³³P in the d5/2–s1/2–d3/2 shell model with a contact force, spin 5/2

³³P is modelled as seven protons and ten neutrons outside an inert ¹⁶O core, in the finite basis of the orbits 0d5/2, 1s1/2 and 0d3/2 at ε = 0, 0.9 and 5.1 MeV. They interact only through the contact force −C b³ δ(r₁ − r₂), for oscillator orbitals of length b, with C = 70 MeV for pairs of isospin 0 and 50 MeV for isospin 1. Bound E, the lowest of the 1,219 levels with spin I = 5/2.

Bounds are rounded outwards (lower ones down, upper ones up). Gaps come from the printed numbers, and each set of other percentages is rounded to sum to 100%, counting any unlisted rest.

Diagonal elements of the interaction V, in MeV:
d5/2–d5/2, J = 0…5: −2.50, −1.90, −0.57, −1.07, −0.24, −1.67
d5/2–s1/2, J = 2, 3: −0.56, −1.39 (T = 0) and −0.60, 0 (T = 1)
d5/2–d3/2, J = 1…4: −4.20, −1.67, −0.87, −1.67 (T = 0) and 0, −0.29, 0, −0.95 (T = 1)
s1/2–s1/2, J = 0, 1: −2.03, −2.85
s1/2–d3/2, J = 1, 2: −1.39, −0.83 (T = 0) and 0, −0.40 (T = 1)
d3/2–d3/2, J = 0…3: −1.67, −1.40, −0.33, −1.40
Between J = 0 pairs in d5/2, s1/2, d3/2, V ≈ [−2.50, −0.86, −2.04; −0.86, −2.03, −0.70; −2.04, −0.70, −1.67].

Average over all determinants of protons (d5/2)⁶ (s1/2)¹, neutrons (d5/2)⁶ (s1/2)² (d3/2)². Pair counts times means of the unrounded V, isospin 0 then 1, are 21·(−1.5000) + 45·(−0.5000) for d5/2–d5/2, 9·(−1.0417) + 27·(−0.2480) for d5/2–s1/2, 6·(−1.7500) + 18·(−0.4167) for d5/2–d3/2, 1.5·(−2.8473) + 1.5·(−2.0338) for s1/2–s1/2, 1·(−1.0417) + 5·(−0.2480) for s1/2–d3/2 and 1·(−0.5556) for d3/2–d3/2. With Σε = 12.9, this centroid, taken without regard to spin, is −85.33.

H is the sum over 136 pairs of V + (ε₁ + ε₂)/16, whose lowest eigenvalues, with their (J, T), are at least −6.267 (1, 0), −4.424 (0, 1), −2.487 (3, 0) and −2.294 (2, 0). So E ≥ 136·(−6.267) ≥ −852.32. By Sasaki's bound one pair state holds at most (17 − 1)/2 = 8 pairs, so filling the multiplets gives E ≥ 24·(−6.267) + 24·(−4.424) + 56·(−2.487) + 32·(−2.294) ≥ −469.27.

Minimizing ⟨H⟩ over two-body density matrices that obey necessary conditions gives a lower bound. Coupled to good angular momentum, the matrix has 63 entries, with ⟨I²⟩ = 35/4 (which fixes the spin only on average) and ⟨T²⟩ ≥ 15/4. D, Q and G require ⟨O†O⟩ ≥ 0 for O = aa, a†a† and a†a, and T1 and T2 require ⟨O†O + OO†⟩ ≥ 0 for a†a†a† and a†a†a, in blocks labelled by the rank and isospin of O. Where a row's optimum clearly violates a block not yet imposed, one is named. The last row gives up isospin averaging, to fix exactly Z = 7 valence protons.
conditions | blocks, largest size | E ≥ | gap | violated eigenvalue | time
D | 10, 5 | −427.35 | 7673% | G(2, 0): −7.8 | 30 ms
DQ | 20, 5 | −129.44 | 903% | G(2, 0): −0.98 | 30 ms
DG | 22, 8 | −98.57 | 201% | Q(3, 0): −0.19 | 70 ms
DQG | 32, 8 | −95.79 | 138% | T2(3/2, 1/2): −0.16 | 80 ms
+T1 | 45, 22 | −95.71 | 136% | T2(3/2, 1/2): −0.14 | 0.2 s
+T2 | 60, 66 | −93.46 | 85% | – | 0.8 s
+sharp Z | 64, 130 | −91.33 | 36% | – | 15 s
From above, diagonalization (4,882 states, 0.8 s) gives −89.73. So −91.33 ≤ E ≤ −89.73 MeV, with the lower bound from the +sharp Z row, whose own certificate isn't printed. Gaps to that upper bound are shares of 4.40 MeV, the trial state's gain below the centroid.

In the trial state, the DQG certificate's squares make up its gap of 6.06 MeV (G 76%, Q 24%). Of its 12 G blocks, these matter most. Listed, from unrounded values, are the lowest eigenvalue at the DQ optimum, the MeV lost if the block is dropped, its squares' value in the trial state, and the main transitions in its leading square.
block | eigenvalue | loss | value | transitions
(1, 0) | −0.86 | 8.5 | 0.33 | 61% d3/2→d5/2, 15% d3/2→d3/2, 12% s1/2→s1/2
(3, 0) | −0.57 | 3.2 | 0.89 | 47% d3/2→d5/2, 33% d5/2→d5/2, 17% d3/2→d3/2
(2, 0) | −0.98 | 2.6 | 0.92 | 39% s1/2→d5/2, 37% d3/2→s1/2, 17% d5/2→s1/2
(1, 1) | −0.31 | 1.3 | 2.05 | 48% d3/2→d5/2, 22% d5/2→d5/2, 16% s1/2→s1/2
(2, 1) | −0.16 | 0.34 | 0.43 | 25% d3/2→s1/2, 23% s1/2→d5/2, 22% d3/2→d5/2

The orbits' occupations (uncertified), and the number of pairs in the fullest J = 0 isotriplet:
optimum | d5/2 | s1/2 | d3/2 | pairs
DQ | 9.37 | 2.77 | 4.85 | 7.26
DQG | 10.27 | 3.23 | 3.50 | 2.76
+T1 | 10.07 | 3.25 | 3.68 | 2.66
+T2 | 10.49 | 3.50 | 3.01 | 2.90
diagonalization | 10.68 | 3.84 | 2.48 | 2.82

The lowest level of each of these spins, with the same H, has these two lower bounds and upper bound:
I | DQG | +T2, proton number fixed exactly | E ≤
1/2 | −96.65 | −92.30 | −89.78
3/2 | −96.33 | −91.95 | −88.67
5/2 | −95.79 | −91.33 | −89.73
7/2 | −95.02 | −90.39 | −86.86
9/2 | −94.02 | −89.08 | −86.74
11/2 | −92.78 | −87.39 | −84.77
13/2 | −91.27 | −85.33 | −83.48
These figures can't order I = 3/2, 5/2 or 7/2 against I = 1/2. Above the I = 1/2 level, I = 9/2 lies at 0.70 to 5.56, I = 11/2 lies at 2.39 to 7.53 and I = 13/2 lies at 4.45 to 8.82 MeV.